Effective mass along ∇x from the ground state's density, in a hexagonal lattice with plane group p3m1

In the infinite continuum, H = −∇² + (∇²√ρ)/√ρ has ground state √ρ, where

ρ = 1 − 0.06 C₁ − 0.15 C₂ + 0.1 C₃
C₁ = cos x + cos y + cos(x − y)
C₂ = sin x − sin y − sin(x − y)
C₃ = sin(3x − 2y) − sin(3x − y) + sin(2x − 3y) − sin(2x + y) − sin(x − 3y) + sin(x + 2y)

The coordinates are the phases of the reciprocal basis vectors, in which ∇² = ∂x² + ∂x∂y + ∂y². For small k along ∇x the lowest band is φ|k|². Bound φ = m/m*, which is also a mean-field condensate's superfluid fraction at this density.

Bounds are rounded outwards (lower ones down, upper ones up). Percentages come from the printed numbers.

For periodic u, the state √ρ exp(iκ(x + u)) has energy κ²J, where J = ⟨ρ|∇(x + u)|²⟩ is a mean over the cell. The best u is exact to order κ², so φ = min J. Subdividing the cell proves 0.18 ≤ ρ ≤ 2, so φ ≥ 0.18. By Cauchy–Schwarz, any conserved current also gives a lower bound. A uniform one gives φ ≥ 1/⟨1/ρ⟩ ≥ 0.91. At fixed x, ρ averages to 1 − 0.06 cos x − 0.15 sin x, so the best u(x) gives the harmonic mean of that, φ ≤ 0.987.

Any u has a residual r = ∇·ρ∇(x + u), and correcting it would lower J by exactly ⟨r (−∇·ρ∇)⁻¹ r⟩. Replacing ρ there by its extremes puts the minimum between J − R/0.18 and J − R/2, where R = ⟨r (−∇²)⁻¹ r⟩. These 38 waves are needed, with −∇²f = tf:

wave | t | mean square
f₁ = cos x | 1 | 1/2
f₂ = sin x | 1 | 1/2
f₃ = cos y + cos(x − y) | 1 | 1
f₄ = sin y + sin(x − y) | 1 | 1
f₅ = cos(3x − y) + cos(2x + y) | 7 | 1
f₆ = cos(3x − 2y) + cos(x + 2y) | 7 | 1
f₇ = cos(2x − 3y) + cos(x − 3y) | 7 | 1
f₈ = cos(2x − y) + cos(x + y) | 3 | 1
f₉ = sin(2x − y) + sin(x + y) | 3 | 1
f₁₀ = cos(x − 2y) | 3 | 1/2
f₁₁ = cos 2x | 4 | 1/2
f₁₂ = sin 2x | 4 | 1/2
f₁₃ = cos 2y + cos(2x − 2y) | 4 | 1
f₁₄ = sin 2y + sin(2x − 2y) | 4 | 1
f₁₅ = sin(3x − y) + sin(2x + y) | 7 | 1
f₁₆ = sin(3x − 2y) + sin(x + 2y) | 7 | 1
f₁₇ = sin(2x − 3y) − sin(x − 3y) | 7 | 1
f₁₈ = cos 3x | 9 | 1/2
f₁₉ = sin 3x | 9 | 1/2
f₂₀ = cos 3y + cos(3x − 3y) | 9 | 1
f₂₁ = sin 3y + sin(3x − 3y) | 9 | 1
f₂₂ = cos(4x − 2y) + cos(2x + 2y) | 12 | 1
f₂₃ = sin(4x − 2y) + sin(2x + 2y) | 12 | 1
f₂₄ = cos(4x − y) + cos(3x + y) | 13 | 1
f₂₅ = sin(4x − y) + sin(3x + y) | 13 | 1
f₂₆ = cos(4x − 3y) + cos(x + 3y) | 13 | 1
f₂₇ = sin(4x − 3y) + sin(x + 3y) | 13 | 1
f₂₈ = sin(3x − 4y) − sin(x − 4y) | 13 | 1
f₂₉ = sin 4x | 16 | 1/2
f₃₀ = sin 4y + sin(4x − 4y) | 16 | 1
f₃₁ = sin(5x − y) + sin(4x + y) | 21 | 1
f₃₂ = sin(5x − 4y) + sin(x + 4y) | 21 | 1
f₃₃ = sin(4x − 5y) − sin(x − 5y) | 21 | 1
f₃₄ = sin 5x | 25 | 1/2
f₃₅ = sin 5y + sin(5x − 5y) | 25 | 1
f₃₆ = sin(6x − 3y) + sin(3x + 3y) | 27 | 1
f₃₇ = sin(6x − 2y) + sin(4x + 2y) | 28 | 1
f₃₈ = sin(6x − 4y) + sin(2x + 4y) | 28 | 1

∇x·∇C₁ = −f₂ − 0.5 f₄, ∇x·∇C₂ = f₁ − 0.5 f₃ and ∇x·∇C₃ = −2.5 f₅ + 2 f₆ + 0.5 f₇. So u = 0 has r = −0.15 f₁ + 0.06 f₂ + 0.075 f₃ + 0.03 f₄ − 0.25 f₅ + 0.2 f₆ + 0.05 f₇ and R = 0.15²×(1/2)/1 + 0.06²×(1/2)/1 + 0.075²×1/1 + 0.03²×1/1 + 0.25²×1/7 + 0.2²×1/7 + 0.05²×1/7 ≈ 0.03458, giving 0.807 ≤ φ ≤ 0.983, which gains nothing from below. Next vary u in f₁, f₃, f₅ and f₆.

−∇·(C₁∇f₁) = (1/4) f₃ + (3/4) f₈ + f₁₁
−∇·(C₂∇f₁) = (1/4) f₄ − (3/4) f₉ + f₁₂
−∇·(C₃∇f₁) = (3/4) f₉ − (1/2) f₁₄ − (1/4) f₁₇ + (3/4) f₂₁ + (3/2) f₂₃ − (7/4) f₂₅
−∇·(C₁∇f₃) = (1/2) f₁ + (1/4) f₃ + (3/4) f₈ + (3/2) f₁₀ + f₁₃
−∇·(C₂∇f₃) = −(1/2) f₂ + (1/4) f₄ + (3/4) f₉ − f₁₄
−∇·(C₃∇f₃) = −(3/4) f₉ + f₁₂ − (1/2) f₁₄ + (1/4) f₁₅ − (1/4) f₁₆ − (3/2) f₁₉ + (3/4) f₂₁ − (3/2) f₂₃ + (7/4) f₂₇ + (7/4) f₂₈
−∇·(C₁∇f₅) = (13/4) f₆ + (9/4) f₈ + 5 f₁₁ + (15/2) f₁₈ + (9/2) f₂₂ + (19/4) f₂₄
−∇·(C₂∇f₅) = −(9/4) f₉ + 5 f₁₂ + (13/4) f₁₆ − (15/2) f₁₉ − (9/2) f₂₃ + (19/4) f₂₅
−∇·(C₃∇f₅) = −(1/4) f₄ − (7/4) f₁₆ − (7/4) f₁₇ + 3 f₂₃ − 4 f₃₀ + (21/4) f₃₁ + (21/4) f₃₂ − (25/2) f₃₄ + (27/4) f₃₆ − 7 f₃₇
−∇·(C₁∇f₆) = (13/4) f₅ + (9/4) f₈ + (5/2) f₁₃ + (15/4) f₂₀ + (9/2) f₂₂ + (19/4) f₂₆
−∇·(C₂∇f₆) = (9/4) f₉ − (5/2) f₁₄ − (13/4) f₁₅ + (15/4) f₂₁ + (9/2) f₂₃ − (19/4) f₂₇
−∇·(C₃∇f₆) = −(1/4) f₄ − (3/4) f₉ + (7/4) f₁₅ − (7/4) f₁₇ + 8 f₂₉ − (21/4) f₃₁ − (21/4) f₃₃ + (25/4) f₃₅ − (27/4) f₃₆ + 7 f₃₈

With coefficients c₁, c₃, c₅ and c₆, J = 1 + 0.15 c₁ − 0.15 c₃ + 0.5 c₅ − 0.4 c₆ + 0.5 c₁² − 0.03 c₁c₃ + 0.985 c₃² + 7 c₅² − 0.39 c₅c₆ + 7 c₆². Near its minimum, u = −0.15 f₁ + 0.07 f₃ − 0.03 f₅ + 0.03 f₆ has J ≈ 0.9693 and
r = 0.0021 f₁ + 0.05475 f₂ + 0.0038 f₃ + 0.027 f₄ − 0.03415 f₅ − 0.01585 f₆ + 0.05 f₇ − 0.0036 f₈ + 0.06375 f₉ + 0.0063 f₁₀ − 0.018 f₁₁ − 0.052 f₁₂ + 0.0087 f₁₃ − 0.02575 f₁₄ − 0.021625 f₁₅ − 0.018125 f₁₆ − 0.00375 f₁₇ − 0.0135 f₁₈ + 0.04425 f₁₉ + 0.00675 f₂₀ + 0.022875 f₂₁ + 0.0825 f₂₃ − 0.00855 f₂₄ − 0.047625 f₂₅ + 0.00855 f₂₆ − 0.033625 f₂₇ − 0.01225 f₂₈ − 0.024 f₂₉ − 0.012 f₃₀ + 0.0315 f₃₁ + 0.01575 f₃₂ + 0.01575 f₃₃ − 0.0375 f₃₄ − 0.01875 f₃₅ + 0.0405 f₃₆ − 0.021 f₃₇ − 0.021 f₃₈.
Then R ≈ 0.00611 (its largest parts being 25% from f₂, 22% from f₉ and 12% from f₄), so 0.935 ≤ φ ≤ 0.967. The best u has the symmetry of ∇x·∇ρ, and all such waves up to a cutoff give:

symmetrized waves in u | J ≤ | φ ≥ | φ ≤ | width/(1 − φ) | time
17 with t ≤ 7 | 0.9643 | 0.9553 | 0.9635 | 22% | 0.9 ms
40 with t ≤ 19 | 0.9629 | 0.9605 | 0.9627 | 5.8% | 4 ms
90 with t ≤ 48 | 0.96226 | 0.96210 | 0.96225 | 0.40% | 2 ms
202 with t ≤ 108 | 0.9622110 | 0.9622042 | 0.9622104 | 0.016% | 3 ms
398 with t ≤ 211 | 0.96220870 | 0.96220852 | 0.96220868 | 0.00042% | 14 ms

So 1.03927559 ≤ m*/m ≤ 1.03927577. Second order in ρ − 1 gives 1 − 0.03458, which is provably too high, by about 8.5% of 1 − φ.

Changing the modulation gives:

ρ | second order | certified φ
1 − 0.03 C₁ − 0.075 C₂ + 0.05 C₃ | 0.9914 | [0.9912, 0.9913]
1 + 0.03 C₁ + 0.075 C₂ − 0.05 C₃ | 0.9914 | [0.9909, 0.9910]
1 − 0.15 C₂ + 0.1 C₃ | 0.9681 | [0.9627, 0.9628]
1 − 0.06 C₁ + 0.1 C₃ | 0.9823 | [0.9822, 0.9823]
1 − 0.06 C₁ − 0.15 C₂ | 0.9804 | [0.9807, 0.9808]